²⁴O in the d5/2–s1/2–d3/2 shell model with a contact force, spin 2

²⁴O is modelled as eight neutrons outside an inert ¹⁶O core, in the finite basis of the orbits 0d5/2, 1s1/2 and 0d3/2 at ε = 0, 0.9 and 5.1 MeV. They interact only through the contact force −C b³ δ(r₁ − r₂), for oscillator orbitals of length b, with C = 80 MeV. Bound E, the lowest of the 21 levels with spin I = 2.

Bounds are rounded outwards (lower ones down, upper ones up). Gaps come from the printed numbers, and each set of other percentages is rounded to sum to 100%, counting any unlisted rest.

Diagonal elements of the interaction V, in MeV:
d5/2–d5/2, J = 0, 2, 4: −4.00, −0.91, −0.38
d5/2–s1/2, J = 2, 3: −0.95, 0
d5/2–d3/2, J = 1…4: 0, −0.46, 0, −1.52
s1/2–s1/2, J = 0: −3.25
s1/2–d3/2, J = 1, 2: 0, −0.63
d3/2–d3/2, J = 0, 2: −2.67, −0.53
Between J = 0 pairs in d5/2, s1/2, d3/2, V ≈ [−4.00, −1.37, −3.27; −1.37, −3.25, −1.12; −3.27, −1.12, −2.67].

Average over all determinants of (d5/2)⁶ (s1/2)². Pair counts times means of the unrounded V are 15·(−0.800) for d5/2–d5/2, 12·(−0.397) for d5/2–s1/2 and 1·(−3.254) for s1/2–s1/2. With Σε = 1.8, this centroid, taken without regard to spin, is −18.22.

H is the sum over 28 pairs of V + (ε₁ + ε₂)/7, whose lowest eigenvalues are at least −6.947 (J = 0), −2.517 (J = 2), −2.216 (J = 0) and −1.378 (J = 4). So E ≥ 28·(−6.947) ≥ −194.52. By Yang's bound one pair state holds at most 8·6/(2·12) = 2 pairs, so filling the multiplets gives E ≥ 2·(−6.947) + 10·(−2.517) + 2·(−2.216) + 14·(−1.378) ≥ −62.79.

Minimizing ⟨H⟩ over two-body density matrices that obey necessary conditions gives a lower bound. Coupled to good angular momentum, the matrix has 30 entries, with ⟨I²⟩ = 6 (which fixes the spin only on average). D, Q and G require ⟨O†O⟩ ≥ 0 for O = aa, a†a† and a†a, and T1 and T2 require ⟨O†O + OO†⟩ ≥ 0 for a†a†a† and a†a†a, in blocks labelled by the rank of O. Where a row's optimum clearly violates a block not yet imposed, one is named.
conditions | blocks, largest size | E ≥ | gap | violated eigenvalue | time
D | 5, 5 | −115.30 | 1363% | G(1): −7.7 | 20 ms
DQ | 10, 5 | −32.90 | 252% | G(1): −0.64 | 20 ms
DG | 11, 8 | −19.69 | 74% | Q(0): −0.16 | 30 ms
DQG | 16, 8 | −19.09 | 66% | T2(3/2): −0.039 | 50 ms
+T1 | 22, 10 | −19.08 | 66% | T2(1/2): −0.037 | 60 ms
+T2 | 29, 32 | −18.67 | 61% | – | 0.1 s
From above, diagonalization (60 states, 10 ms) gives −14.18. So −18.67 ≤ E ≤ −14.18 MeV, with the lower bound from the +T2 row, whose own certificate isn't printed. Gaps to that upper bound are shares of 7.42 MeV, the depth of V's lowest eigenvalue.

In the trial state, the DQG certificate's squares make up its gap of 4.91 MeV (G 85%, Q 14%, D 1%). Of its 6 G blocks, these matter most. Listed, from unrounded values, are the lowest eigenvalue at the DQ optimum, the MeV lost if the block is dropped, its squares' value in the trial state, and the main transitions in its leading square.
block | eigenvalue | loss | value | transitions
(1) | −0.64 | 4.4 | 3.70 | 33% d5/2→d5/2, 29% d3/2→d5/2, 25% d3/2→d3/2
(2) | −0.54 | 0.19 | 0.38 | 65% d3/2→d5/2, 18% d3/2→s1/2, 6% d5/2→s1/2
(3) | −0.45 | 0.023 | 0.10 | 94% d5/2→d5/2

The orbits' occupations (uncertified), and the number of pairs in the fullest J = 0 state:
optimum | d5/2 | s1/2 | d3/2 | pairs
DQ | 4.63 | 1.37 | 2.00 | 3.94
DQG | 5.34 | 1.86 | 0.81 | 1.32
+T1 | 5.32 | 1.85 | 0.82 | 1.33
+T2 | 5.30 | 1.89 | 0.81 | 1.25
diagonalization | 5.75 | 1.00 | 1.25 | 1.01

With ⟨H⟩ ≤ −14.18 added, the last rung proves that the lowest state has, on average, 3.76 to 5.96 nucleons in d5/2, 0.35 to 2.00 in s1/2 and 0.28 to 2.60 in d3/2.